Bounds on the charge gap of a 12-site piece of the triangular lattice in the Hubbard model

The sites, with one orbital each, lie on a triangular grid:

       1
 2   3   4   5   6
   7       8       9
            10  11  12

The 16 nearest-neighbour bonds are 2–3–4–5–6, 10–11–12, 1–3, 1–4, 2–7, 3–7, 4–8, 5–8, 6–9, 8–10, 9–11 and 9–12. The Hamiltonian is H = −t Σ hᵢⱼ + U Σ nᵢ↑nᵢ↓, where hᵢⱼ = Σσ (c†ᵢσ cⱼσ + h.c.) hops along a bond. Here t = 1 and U = 8, so energies are in units of t.

E(N) is the lowest energy of this finite lattice model with N electrons and any spin. We bound Δ = E(13) + E(11) − 2E(12).

Bounds are rounded outwards (lower ones down, upper ones up). Differences and percentages come from the printed numbers.

The one-electron levels are −2.915, −2.366, −1.809, −1, −0.714, 0.272, 1 (twice), 1.222, 1.459, 1.851 and 2, so 12 free electrons close a shell below a gap of 0.728.

energy | N = 11 | N = 12 | N = 13 | second difference
free electrons | −17.336 | −17.064 | −16.064 | 0.728
least interaction energy | 0 | 0 | 8 | 8
best determinant found (upper bounds) | −5.001 | −3.006 | 3.291 | 4.302
Lanczos vector (upper bounds) | −7.060 | −4.231 | 1.790 | 3.192

The Lanczos vectors have spins 1/2, 0 and 1/2. To prove Δ > 0, lower bounds on E(11) and E(13) must add up to more than 2×(−4.231) = −8.462. For each N we minimize ⟨H⟩ over moments for which ⟨A†B⟩ is a positive semidefinite matrix and ⟨A†(Σnᵢ − N)⟩ = 0, averaging over the four permutations of the sites that preserve H, and verify the dual solution in interval arithmetic. For N = 11 and 13 every multiplet has a member with total Sᶻ = ½, so that is fixed too. Rung 0 draws A and B from 1, cᵢσ, nᵢ, nᵢ↑nᵢ↓, cᵢ↑cᵢ↓ and the spins Sᵢ, and each later rung adds a family, all together with adjoints, spin-rotated images and i ↔ j.

rung | added | most moments | seconds | E(11) ≥ | E(12) ≥ | E(13) ≥ | Δ ≥ | Δ ≤
0 | – | 467 | 0.8 | −17.255 | −16.383 | −7.971 | −16.764 | 27.496
1 | nᵢ↓cᵢ↑ on the 12 sites | 669 | 1.4 | −8.774 | −6.504 | −0.849 | −1.161 | 7.738
2 | Sᶻᵢcⱼ↑ + S⁻ᵢcⱼ↓ on the 16 bonds | 1687 | 10 | −7.760 | −4.950 | 0.715 | 1.417 | 4.630
3 | Sᶻᵢcₖ↑ + S⁻ᵢcₖ↓ on the 18 pairs i, k two bonds apart | 3685 | 63 | −7.568 | −4.709 | 0.836 | 1.730 | 4.148
4 | Sᵢ×Sⱼ on the 16 bonds | 3820 | 62 | −7.567 | −4.708 | 0.837 | 1.732 | 4.146

Rung 2 is the first to prove Δ > 0. By the last, 12 electrons are favoured over both 11 and 13 for every chemical potential between −4.231 + 7.567 = 3.336 and 0.837 + 4.231 = 5.068. From rung 2 on, the interaction provably widens the free gap of 0.728. Rung 3 shows that the determinants' 4.302 is too high. The last brackets on the three energies are 0.507, 0.477 and 0.953 wide, which makes that on Δ 2.414 wide, or 76% of the trial states' |Δ|.

Rung 2 gives these bounds when it is told less about the sector.

rung 2 with | E(11) ≥ | E(12) ≥ | E(13) ≥ | Δ ≥ | Δ ≤
no condition on Sᶻ | −7.799 | −4.950 | 0.697 | 1.360 | 4.630
only ⟨Σnᵢ⟩ = N | −7.799 | −4.950 | 0.697 | 1.360 | 4.630

These are some of the last rung's uncertified moments, with the symmetry-averaged trial states' in brackets.

moment | N = 11 | N = 12 | N = 13
⟨n₁⟩ | 0.906 (0.882) | 1.001 (0.995) | 1.086 (1.135)
⟨n₂⟩ | 0.920 (0.912) | 0.997 (0.989) | 1.066 (1.097)
⟨n₃⟩ | 0.825 (0.800) | 1.001 (1.000) | 1.089 (1.123)
⟨n₄⟩ | 0.831 (0.788) | 0.995 (1.001) | 1.107 (1.154)
⟨n₅⟩ | 0.909 (0.900) | 1.002 (1.010) | 1.098 (1.128)
⟨n₆⟩ | 0.961 (0.980) | 1.004 (1.005) | 1.081 (1.047)
⟨n₉⟩ | 0.943 (0.978) | 1.001 (1.005) | 1.082 (1.026)
Σ⟨nᵢ↑nᵢ↓⟩ | 0.442 (0.453) | 0.534 (0.487) | 1.358 (1.381)

Around other electron numbers, rung 2 gives:

N | E(N) ≥ | E(N) ≤ | Δ ≥ | trial Δ | Δ ≤
8 | −11.665 | −11.059 | – | – | –
9 | −10.970 | −10.321 | −0.813 | 0.435 | 1.733
10 | −9.790 | −9.148 | −0.434 | 0.915 | 2.199
11 | −7.760 | −7.060 | −0.620 | 0.741 | 2.141
12 | −4.950 | −4.231 | 1.417 | 3.192 | 4.630
13 | 0.715 | 1.790 | −1.249 | 0.424 | 2.574
14 | 7.281 | 8.235 | −1.344 | 0.542 | 2.450
15 | 14.411 | 15.222 | −1.095 | 0.752 | 2.374
16 | 22.068 | 22.961 | – | – | –